Order of two Bloch levels at S in an orthorhombic lattice with space group Pban

A particle in the infinite continuum has H = −∇² + V, with

V = 0.4 C₁ − 0.3 C₂ + 0.3 C₃
C₁ = sin x sin y
C₂ = cos 2y cos z
C₃ = sin 2x cos y sin z

The coordinates are the phases bᵢ·r of the cell's reciprocal basis, so ∇² = ∂x² + 0.75∂y² + 1.25∂z², with energies in units of ħ²b₁²/2m. Reciprocal vectors G = (h, j, l) have integer entries, and |G|² = h² + 0.75j² + 1.25l².

At Bloch vector k = (1/2, 1/2, 0), sector A is even under (x, y, z) → (−x + π, −y + π, z), and odd under (x + π, y + π, −z). Sector B is odd under (−x + π, −y + π, z) and (−x + π, y, −z). Bound their lowest levels, E_A and E_B, and Δ = E_B − E_A.

Bounds are rounded outwards (lower ones down, upper ones up), and each term in a sum's upper bound is rounded up. Percentages and bounds on Δ come from the printed numbers.

Term by term V ≥ −(0.4×1 + 0.3×1 + 0.3×1) = −1, and subdividing the cell proves V ≥ v = −0.701.

Sector A has symmetrized waves of kinetic energy 0.4375, 1.6875, 1.6875, …, of which ten are needed.

function | kinetic energy t | mean square
f₁ = sin(x/2 + y/2) | 0.4375 | 1/2
f₂ = sin(x/2 − 3y/2) | 1.9375 | 1/2
f₃ = sin(3x/2 − y/2) | 2.4375 | 1/2
f₄ = sin(x/2 − 3y/2) cos z | 3.1875 | 1/4
f₅ = cos(3x/2 + y/2) sin z | 3.6875 | 1/4
f₆ = sin(3x/2 + 3y/2) | 3.9375 | 1/2
f₇ = cos(3x/2 − 3y/2) sin z | 5.1875 | 1/4
f₈ = sin(x/2 + 5y/2) cos z | 6.1875 | 1/4
f₉ = cos(5x/2 − y/2) sin z | 7.6875 | 1/4
f₁₀ = cos(5x/2 + 3y/2) sin z | 9.1875 | 1/4

C₁f₁ = (1/4) f₁ − (1/4) f₂ + (1/4) f₃ − (1/4) f₆
C₂f₁ = (1/2) f₄ + (1/2) f₈
C₃f₁ = (1/4) f₅ + (1/4) f₇ − (1/4) f₉ − (1/4) f₁₀
Vf₁ = 0.1 f₁ − 0.1 f₂ + 0.1 f₃ − 0.15 f₄ + 0.075 f₅ − 0.1 f₆ + 0.075 f₇ − 0.15 f₈ − 0.075 f₉ − 0.075 f₁₀

So f₁ has energy θ = 0.4375 + 0.1 = 0.5375, and squared couplings (after normalization) w₂ = 0.1² = 0.01, w₃ = 0.1² = 0.01, w₄ = 0.15²/2 = 0.01125, w₅ = 0.075²/2 = 0.0028125, w₆ = 0.1² = 0.01, w₇ = 0.075²/2 = 0.0028125, w₈ = 0.15²/2 = 0.01125, w₉ = 0.075²/2 = 0.0028125 and w₁₀ = 0.075²/2 = 0.0028125. W = V − v is nonnegative with mean 0.801 in f₁, so Cauchy–Schwarz gives W ≥ |Wf₁⟩⟨Wf₁|/⟨f₁, Wf₁⟩ (Aronszajn). This rank-one term lifts the lowest level of −∇² + v from −0.2635 to at least E, for any E between that and the next level, 0.9865, at which Σ w/(t + v − E) ≤ 0.801²/(E + 0.2635) − 0.801. At E = 0.502 the left side is 0.01/0.7345 + 0.01/1.2345 + 0.01125/1.9845 + 0.0028125/2.4845 + 0.01/2.7345 + 0.0028125/3.9845 + 0.01125/4.9845 + 0.0028125/6.4845 + 0.0028125/7.9845 ≤ 0.0137 + 0.0082 + 0.0057 + 0.0012 + 0.0037 + 0.0008 + 0.0023 + 0.0005 + 0.0004 = 0.0365 and the right is at least 0.0371, so E_A ≥ 0.502. V averages 0 in f₂, so f₁ + u f₂ has energy (0.5375 − 0.2 u + 1.9375 u²)/(1 + u²), and u = 0.071 gives E_A ≤ 0.531.

Sector B starts at t = 0.4375, 1.6875, 1.6875, …, of which ten are needed.

function | t | mean square
g₁ = cos(x/2 + y/2) − sin(x/2 − y/2) | 0.4375 | 1
g₂ = sin(x/2 + 3y/2) − cos(x/2 − 3y/2) | 1.9375 | 1
g₃ = sin(3x/2 + y/2) + cos(3x/2 − y/2) | 2.4375 | 1
g₄ = sin(x/2 + 3y/2) cos z − cos(x/2 − 3y/2) cos z | 3.1875 | 1/2
g₅ = sin(3x/2 + y/2) sin z − cos(3x/2 − y/2) sin z | 3.6875 | 1/2
g₆ = cos(3x/2 + 3y/2) + sin(3x/2 − 3y/2) | 3.9375 | 1
g₇ = cos(3x/2 + 3y/2) sin z − sin(3x/2 − 3y/2) sin z | 5.1875 | 1/2
g₈ = cos(x/2 + 5y/2) cos z − sin(x/2 − 5y/2) cos z | 6.1875 | 1/2
g₉ = cos(5x/2 + y/2) sin z + sin(5x/2 − y/2) sin z | 7.6875 | 1/2
g₁₀ = sin(5x/2 + 3y/2) sin z + cos(5x/2 − 3y/2) sin z | 9.1875 | 1/2

C₁g₁ = −(1/4) g₁ − (1/4) g₂ + (1/4) g₃ − (1/4) g₆
C₂g₁ = −(1/2) g₄ + (1/2) g₈
C₃g₁ = (1/4) g₅ − (1/4) g₇ + (1/4) g₉ + (1/4) g₁₀
Vg₁ = −0.1 g₁ − 0.1 g₂ + 0.1 g₃ + 0.15 g₄ + 0.075 g₅ − 0.1 g₆ − 0.075 g₇ − 0.15 g₈ + 0.075 g₉ + 0.075 g₁₀

Here θ = 0.4375 − 0.1 = 0.3375, and w₂ = 0.1² = 0.01, w₃ = 0.1² = 0.01, w₄ = 0.15²/2 = 0.01125, w₅ = 0.075²/2 = 0.0028125, w₆ = 0.1² = 0.01, w₇ = 0.075²/2 = 0.0028125, w₈ = 0.15²/2 = 0.01125, w₉ = 0.075²/2 = 0.0028125 and w₁₀ = 0.075²/2 = 0.0028125. Now W has mean 0.601, and E = 0.307 lies between −0.2635 and 0.9865. The sum is 0.01/0.9295 + 0.01/1.4295 + 0.01125/2.1795 + 0.0028125/2.6795 + 0.01/2.9295 + 0.0028125/4.1795 + 0.01125/5.1795 + 0.0028125/6.6795 + 0.0028125/8.1795 ≤ 0.0108 + 0.0070 + 0.0052 + 0.0011 + 0.0035 + 0.0007 + 0.0022 + 0.0005 + 0.0004 = 0.0314, against 0.601²/0.5705 − 0.601 ≥ 0.0321, so E_B ≥ 0.307. V averages 0 in g₂, so g₁ + u g₂ has energy (0.3375 − 0.2 u + 1.9375 u²)/(1 + u²), and u = 0.062 gives E_B ≤ 0.332.

So far −0.224 ≤ Δ ≤ −0.17, which already puts B lower. Now let P project on a sector's n functions of least kinetic energy, listed above or not. Ritz's upper bound ignores the rest. Schur's lower bound keeps the couplings to them, but lowers V to −0.701 among them. Aronszajn's lowers W = V + 0.701 ≥ 0 to WP(PWP)⁻¹PW, and also bounds the second level, which Temple's inequality needs.

sector | n | Ritz (upper) | Schur | Aronszajn | Temple | (upper − best lower)/splitting | time
A | 1 | 0.538 | 0.501 | 0.503 | 0.395 | 18% | 5 ms
A | 3 | 0.538 | 0.501 | 0.503 | 0.448 | 18% | 5 ms
A | 7 | 0.5216 | 0.5129 | 0.5130 | 0.4942 | 4.3% | 6 ms
A | 17 | 0.51524 | 0.51434 | 0.51434 | 0.51000 | 0.45% | 8 ms
A | 38 | 0.5144334 | 0.5144245 | 0.5144245 | 0.5143430 | 0.0045% | 12 ms
A | 87 | 0.51442529 | 0.51442503 | 0.51442503 | 0.51442114 | 0.00013% | 31 ms
B | 1 | 0.338 | 0.306 | 0.308 | 0.239 | 15% | 5 ms
B | 3 | 0.338 | 0.306 | 0.308 | 0.267 | 15% | 5 ms
B | 7 | 0.3220 | 0.3138 | 0.3140 | 0.2949 | 4.0% | 5 ms
B | 17 | 0.31582 | 0.31504 | 0.31505 | 0.31111 | 0.39% | 8 ms
B | 38 | 0.3151190 | 0.3151114 | 0.3151114 | 0.3150404 | 0.0038% | 12 ms
B | 87 | 0.31511203 | 0.31511177 | 0.31511177 | 0.31510792 | 0.00013% | 29 ms

Hence −0.19931352 ≤ Δ ≤ −0.19931300, and B is lower. Among all the levels at this k (uncertified), E_A is shared by bands 3 and 4 and E_B is shared by bands 1 and 2.

First-order perturbation theory gives Δ = −0.2. Second order gives 0.5375 − 0.01/1.5 − 0.01/2 − 0.01125/2.75 − 0.0028125/3.25 − 0.01/3.5 − 0.0028125/4.75 − 0.01125/5.75 − 0.0028125/7.25 − 0.0028125/8.75 ≈ 0.51476 for A, which is provably too high, by about 0.17% of |Δ|. For B it gives 0.3375 − 0.01/1.5 − 0.01/2 − 0.01125/2.75 − 0.0028125/3.25 − 0.01/3.5 − 0.0028125/4.75 − 0.01125/5.75 − 0.0028125/7.25 − 0.0028125/8.75 ≈ 0.31476, which is provably too low, by about 0.18% of |Δ|.

Against E_A ≈ 0.51443, at n = 7 the Ritz value, 0.52159, is 0.00716 too high and the Schur bound, 0.51297, is 0.00146 too low. The omitted part of the state has mean kinetic energy 4.7 and mean potential −0.02 (uncertified), where the bound assumes −0.701. Giving every omitted function the least of their kinetic energies, 3.6875, makes the Schur bound 0.50843, which multiplies its error by 4.1. Using the floor −1 instead makes the Schur bound 0.51212, which multiplies its error by 1.6.